Two biased qubits with XY exchange, and one mode with transverse coupling

With Pauli matrices X, Y, Z and an untruncated oscillator a, in units of a's quantum,
H = 0.5(X₁ + Z₁ + X₂ + Z₂) − 0.25(X₁X₂ + Y₁Y₂) + a†a + 0.5(X₁ + X₂)(a + a†).
Bound the ground energy E from below, by sums of squares and by constraints on the ground state's moments.

Bounds are rounded outwards (lower ones down, upper ones up). Gaps and percentages come from the printed numbers.

H is real and commutes with the relabelling (2 → 1, 1 → 2). A Ritz state with up to 12 quanta gives E ≤ −2.41118585, which is S ≈ 0.841 below the uncoupled level at −1.57067. Dropping the square A†A with A = 0.5(X₁ + X₂) + a leaves −0.5 + 0.5(X₁ + Z₁ + X₂ + Z₂) − 0.75X₁X₂ − 0.25Y₁Y₂, so E ≥ −2.4548, a gap of 0.052 S.

Any other squares A†A may be dropped too, if what remains acts on the qubits alone. Letting A combine a, a† and qubit operators of the same symmetry gives −2.4128, closing 96% of that gap. Further terms in A, the best pair first, with the runners-up in brackets:
X₁X₂a and X₁X₂a†: −2.41130, 99.7% closed (in their place, the pair with Z₁Z₂a would reach about −2.41257 and that with Y₁Y₂a −2.41272).

Allowing every A that is linear in the oscillator is the same as minimizing ⟨H⟩ over moments of degree 2 with all ⟨A†A⟩ ≥ 0, and gives −2.4111870. An eigenstate also has ⟨[H, O]⟩ = 0.
A ground state has ⟨O†[H, O]⟩ ≥ 0 as well, since O cannot lower its energy. One case limits the fourth moment:
O = a²: ⟨X₁a†²a + X₂a†²a + 2a†²a²⟩ ≤ 0.

In the table O runs over the products whose commutator fits the degree, and ⟨Oᵢ†[H, Oⱼ]⟩ is a positive matrix. A row keeps the bound from a subset of its constraints if that came out higher.
constraints | moments | lower bound | gap/S | time
degree 2: squares | 33 | −2.4111870 | 1.4e-6 | 10 ms
and [H, O] | 33 | −2.41118604 | 2.3e-7 | 10 ms
and O†[H, O] | 33 | −2.41118604* | 2.3e-7 | 30 ms
degree 4: squares alone | 80 | −2.4111870 | 1.4e-6 | 20 ms
and O†[H, O] for O = a² | 80 | −2.41118599 | 1.7e-7 | 30 ms
and [H, O] | 80 | −2.41118589 | 4.8e-8 | 30 ms
and O†[H, O] | 80 | −2.41118589* | 4.8e-8 | 0.1 s
*Proved, but the solver was too inaccurate to tell whether these constraints give more.
Squares of degree 4 alone gain nothing, as their quartic terms cannot cancel. The solver's residuals are bounded with the ground state's ‖aᵏψ‖ ≤ 1, which follows from taking those powers for O. Maximizing ⟨H⟩ under the last row's constraints gives E ≤ −2.4111857 with no trial state.

With ⟨H⟩ held below the Ritz bound, the sixth row encloses these moments of the equal mixture of ground states:
moment | first row's optimum (uncertified) | proved
⟨X₁⟩ | −0.948 | [−0.9483, −0.9482]
⟨Z₁⟩ | −0.298 | [−0.2981, −0.2980]
⟨X₁X₂⟩ | 0.897 | [0.8974, 0.8975]
⟨Y₁Y₂⟩ | 0.078 | [0.0780, 0.0781]
⟨X₁a⟩ | −0.912 | [−0.9119, −0.9118]
⟨a²⟩ | 0.912 | [0.9118, 0.9119]
⟨a†a⟩ | 0.903 | [0.9027, 0.9028]